Borromean windows of AAABB and its parts, in Gaussian wells

Particles move in the three-dimensional continuum at zero total momentum, with H = Σkᵢpᵢ² + gΣxᵢⱼ v(rᵢⱼ), p = −i∇ and v(r) = −exp(−r²). Here k = ħ²/2m is 1 for A and 1/10 for B, and x is 0 for AA, 1 for AB and 0 for BB. Like particles are bosons. For AAB, ABB, AAAB, AABB and AAABB, numbered as written, bound the critical g above which H has negative spectrum. Which can be bound while none of their parts is?

Bounds are rounded outwards (lower ones down, upper ones up), which can only narrow a proved window. The table's ratios come from the printed bounds, and are also rounded outwards.

Counting nodes at zero energy shows that p² + gv first binds at g₀ ∈ [2.684, 2.6841]. So a pair binds at g₀(kᵢ + kⱼ)/x, which is in [2.952, 2.953] for AB.
If the kinetic energy T is at least Σaᵢⱼpᵢⱼ², with each pᵢⱼ conjugate to rᵢⱼ, then H ≥ 0 for g ≤ g₀ min(a/x). The naive shares (kᵢ + kⱼ)/(number of bodies − 1) drop each pair's overall motion, and Hall and Post's (kᵢ + kⱼ)(mᵢ + mⱼ)/Σm do not. Better still, take a simplex with squared edges Dᵢⱼ, put (Dⱼₗ − Dᵢₗ)/2Dᵢⱼ of each spectator's pₗ into pᵢⱼ, match T whenever pᵢ = −pⱼ and the rest vanish, and tune D until a is nearly proportional to x. Shares and their equations are exact rationals, used unrounded, and decimals of a/x are rounded down. In the other direction, a trial state has negative energy above g = ⟨T⟩/⟨−Σxv⟩.

AAB. For AB, the naive a/x = 11/20 gives 1.476, and Hall and Post's 1.008 gives 2.705. Edges D₁₂ = 61 and D₁₃ = 32 give p₁₂ = (p₁ − p₂)/2 and p₁₃ = (p₁ − p₃)/2 − (29/64)p₂. Matching needs
a₁₂ + 1.8169 a₁₃ ≈ 2
(1/4) a₁₂ + 1.0022 a₁₃ ≈ 1.1
so T ≈ 0.01060 p₁₂² + 1.095 (p₁₃² + p₂₃²). Now a/x ≥ 1.094, and nothing binds up to 2.936. A Gaussian with ⟨r²⟩ ≈ (5.73, 3.00) has ⟨T⟩ ≤ 1.647 and ⟨Σxv⟩ ≤ −0.3848, so its energy is negative from g = 4.281.

ABB. For AB, the naive a/x = 11/20 gives 1.476, and Hall and Post's 0.5761 gives 1.546. Edges D₁₂ = 14 and D₂₃ = 10 give p₁₂ = (p₁ − p₂)/2 − (1/7)p₃ and p₂₃ = (p₂ − p₃)/2. Matching needs
1.4133 a₁₂ + (1/4) a₂₃ ≈ 1.1
(25/98) a₁₂ + a₂₃ = 0.2
so T ≈ 0.7781 (p₁₂² + p₁₃²) + 0.001512 p₂₃². Now a/x ≥ 0.7780, and nothing binds up to 2.088. A Gaussian with ⟨r²⟩ ≈ (3.00, 2.15) has ⟨T⟩ ≤ 1.169 and ⟨Σxv⟩ ≤ −0.3848, so its energy is negative from g = 3.038.

AAAB. For AB, the naive a/x = 11/30 gives 0.984, and Hall and Post's 0.9307 gives 2.497. Edges D₁₂ = 63 and D₁₄ = 33 give p₁₂ = (p₁ − p₂)/2 and p₁₄ = (p₁ − p₄)/2 − (5/11)(p₂ + p₃). Matching needs
(3/2) a₁₂ + (441/242) a₁₄ = 2
(1/2) a₁₂ + (243/242) a₁₄ = 11/10
so T = (1/160) (p₁₂² + p₁₃² + p₂₃²) + (1573/1440) (p₁₄² + p₂₄² + p₃₄²). Now a/x ≥ 1.092, and nothing binds up to 2.930. A Gaussian with ⟨r²⟩ ≈ (5.73, 3.00) has ⟨T⟩ ≤ 2.466 and ⟨Σxv⟩ ≤ −0.5773, so its energy is negative from g = 4.272.

AABB. For AB, the naive a/x = 11/30 gives 0.984, and Hall and Post's 11/20 gives 1.476. Edges D₁₂ = 98, D₁₃ = 58 and D₃₄ = 31 give p₁₂ = (p₁ − p₂)/2, p₁₃ = (p₁ − p₃)/2 − (10/29)p₂ − (27/116)p₄ and p₃₄ = (p₃ − p₄)/2. Matching needs
a₁₂ + 2.8549 a₁₃ ≈ 2
(1/4) a₁₂ + 1.5736 a₁₃ + (1/4) a₃₄ ≈ 1.1
0.2857 a₁₃ + a₃₄ ≈ 0.2
so T ≈ 0.008408 p₁₂² + 0.6976 (p₁₃² + p₁₄² + p₂₃² + p₂₄²) + 0.0007164 p₃₄². Now a/x ≥ 0.6975, and nothing binds up to 1.872. A Gaussian with ⟨r²⟩ ≈ (5.07, 3.00, 1.60) has ⟨T⟩ ≤ 2.098 and ⟨Σxv⟩ ≤ −0.7698, so its energy is negative from g = 2.726.

AAABB. For AB, the naive a/x = 11/40 gives 0.738, and Hall and Post's 0.5260 gives 1.411. Edges D₁₂ = 144, D₁₄ = 83 and D₄₅ = 37 give p₁₂ = (p₁ − p₂)/2, p₁₄ = (p₁ − p₄)/2 − (61/166)(p₂ + p₃) − (23/83)p₅ and p₄₅ = (p₄ − p₅)/2. Matching needs
(3/2) a₁₂ + 3.0100 a₁₄ ≈ 2
(1/2) a₁₂ + 1.6554 a₁₄ + (1/4) a₄₅ ≈ 1.1
0.2981 a₁₄ + a₄₅ ≈ 0.2
so T ≈ 0.001332 (p₁₂² + p₁₃² + p₂₃²) + 0.6638 (p₁₄² + p₁₅² + p₂₄² + p₂₅² + p₃₄² + p₃₅²) + 0.002137 p₄₅². Now a/x ≥ 0.6637, and nothing binds up to 1.781. A Gaussian with ⟨r²⟩ ≈ (5.20, 3.00, 1.34) has ⟨T⟩ ≤ 2.993 and ⟨Σxv⟩ ≤ −1.154, so its energy is negative from g = 2.594.

Sums of correlated Gaussians (their number and time in brackets) give upper bounds. A cluster also has negative spectrum once any part of it does, which gives the better upper bound 2.953 for AAB (from AB) and 2.953 for AAAB (from AB). The last column is the critical g relative to the g at which one of the cluster's pairs first binds, so it is at most 1.
cluster | critical g ≥ | ≤, small basis | ≤, large basis | ratio
AAB | 2.936 | 2.957 (8, 0.08 s) | 2.954 (32, 0.7 s) | [0.994, 1.000]
ABB | 2.088 | 2.471 (8, 0.09 s) | 2.467 (32, 0.7 s) | [0.707, 0.836]
AAAB | 2.930 | 2.969 (6, 0.1 s) | 2.956 (28, 1.9 s) | [0.992, 1.000]
AABB | 1.872 | 2.256 (10, 0.3 s) | 2.252 (48, 8.0 s) | [0.633, 0.763]
AAABB | 1.781 | 2.153 (6, 0.7 s) | 2.143 (28, 14 s) | [0.603, 0.726]
For AAB no window below the pair's 2.952 is proved. ABB is bound with no bound part for 2.467 < g ≤ 2.952. For AAAB no window below the pair's 2.952 is proved. AABB has negative spectrum before any pair does, but ABB is only excluded up to 2.088, so which of them binds first is undecided. AAABB has negative spectrum before any pair does, but AABB is only excluded up to 1.872, so which of them binds first is undecided.